Two-photon Rabi model: fifth level of a sector

A doublet (σz = ±1, σ₊ = σ₋† = |↑⟩⟨↓|) couples to an untruncated oscillator a. In units of a's quantum,
H = a†a + 0.25σz + 0.2(a² + a†²)(σ₊ + σ₋).
Enclose the fifth-lowest eigenvalue E among the states that H connects to |0,↓⟩ (no quanta).

Bounds are rounded outwards (lower ones down, upper ones up). Gaps come from the printed numbers.

a²σ₊ annihilates |0,↓⟩, and a†²σ₊ and a†²σ₋ alternately generate |0,↓⟩, |2,↑⟩, |4,↓⟩, |6,↑⟩, |8,↓⟩, …. In this chain d(n) = ⟨n|H|n⟩ and β(n) = ⟨n−1|H|n⟩², counting sites from 0.
|4j,↓⟩: d(2j) = 4j − 0.25, β(2j) = 0.04(4j)(4j−1).
|4j+2,↑⟩: d(2j+1) = (4j+2) + 0.25 = 4j + 2.25, β(2j+1) = 0.04(4j+2)(4j+1).
Thus d = −0.25, 2.25, 3.75, 6.25, 7.75, 10.25, 11.75, 14.25, … and β = 0, 0.08, 0.48, 1.2, 2.24, 3.6, 5.28, 7.28, ….

For any weight q > 0, a link can lower the energy by at most qψ(n)² + (β/q)ψ(n−1)², by a completed square. So H ≥ diag R, with R(n) = d(n) − q(n) − β(n+1)/q(n+1) and q(0) = 0. For the tail, q(2j) = 0.32(4j) and q(2j+1) = 0.32(4j+2) give
R(2j) = 4j − 0.25 − 0.32(4j) − 0.125(4j+1) = 2.22j − 0.375,
R(2j+1) = 4j + 2.25 − 0.32(4j+2) − 0.125(4j+3) = 2.22j + 1.235.
Beyond site 11, R(n) ≥ R(12) = 12.945 ≥ x = 7.383, so there the pivots of H − x, eliminated inwards by p(n) = d(n) − x − β(n+1)/p(n+1), are at least q(n). From q(12) = 7.68, rounding down:
p(11): 14.867 − 22.08/7.68 → 11.992
p(10): 12.367 − 18.48/11.992 → 10.825
p(9): 10.867 − 15.2/10.825 → 9.462
p(8): 8.367 − 12.24/9.462 → 7.073
p(7): 6.867 − 9.6/7.073 → 5.509
p(6): 4.367 − 7.28/5.509 → 3.045
p(5): 2.867 − 5.28/3.045 → 1.133
p(4): 0.367 − 3.6/1.133 → −2.811
p(3): −1.133 + 2.24/2.811 → −0.337
p(2): −3.633 + 1.2/0.337 → −0.073
p(1): −5.133 + 0.48/0.073 → 1.442
p(0): −7.633 − 0.08/1.442 → −7.689
With four negative pivots, Sylvester's law of inertia allows at most four levels below x, so E ≥ 7.383.

Cutting the chain after site 11 can only raise each level (Ritz). At x = 7.385, rounding up:
p(11): 14.865 → 14.865
p(10): 12.365 − 18.48/14.865 → 11.122
p(9): 10.865 − 15.2/11.122 → 9.499
p(8): 8.365 − 12.24/9.499 → 7.077
p(7): 6.865 − 9.6/7.077 → 5.509
p(6): 4.365 − 7.28/5.509 → 3.044
p(5): 2.865 − 5.28/3.044 → 1.131
p(4): 0.365 − 3.6/1.131 → −2.818
p(3): −1.135 + 2.24/2.818 → −0.34
p(2): −3.635 + 1.2/0.34 → −0.105
p(1): −5.135 + 0.48/0.105 → −0.563
p(0): −7.635 + 0.08/0.563 → −7.492
Five are negative, so E < 7.385.

Likewise, with more digits and enough sites to converge, for levels 1 to 6:
level | uncoupled | lower | upper
1 | −0.25 | −0.2833 | −0.2832
2 | 2.25 | 1.9614 | 1.9615
3 | 3.75 | 3.5486 | 3.5487
4 | 6.25 | 5.4249 | 5.4250
5 | 7.75 | 7.3842 | 7.3843
6 | 10.25 | 9.0357 | 9.0358
Levels 2 and 3 stay at least 1.58 apart.

Levels 4 to 6 have the mean spacing D ≈ 1.81. Each row is a separate certificate, whose pivots keep more digits than the worked ones.
last site kept | lower (pivots) | upper (chain cut there) | gap/D | time
4 | 5.67 (tail) | 8.75 | 1.7 | 4 ms
5 | 6.28 (tail) | 7.90 | 0.90 | 4 ms
7 | 7.361 | 7.426 | 0.036 | 4 ms
9 | 7.3830 | 7.3855 | 0.0014 | 4 ms
12 | 7.3842590 | 7.3842634 | 2.4e-6 | 4 ms
14 | 7.384261482 | 7.384261520 | 2.1e-8 | 4 ms
(tail): set by the least R further out.

The uncertified eigenvector's largest weights are 36% on |6,↑⟩, 29% on |10,↑⟩ and 16% on |12,↓⟩, with ⟨a†a⟩ ≈ 8.67 and ⟨σz⟩ ≈ 0.383.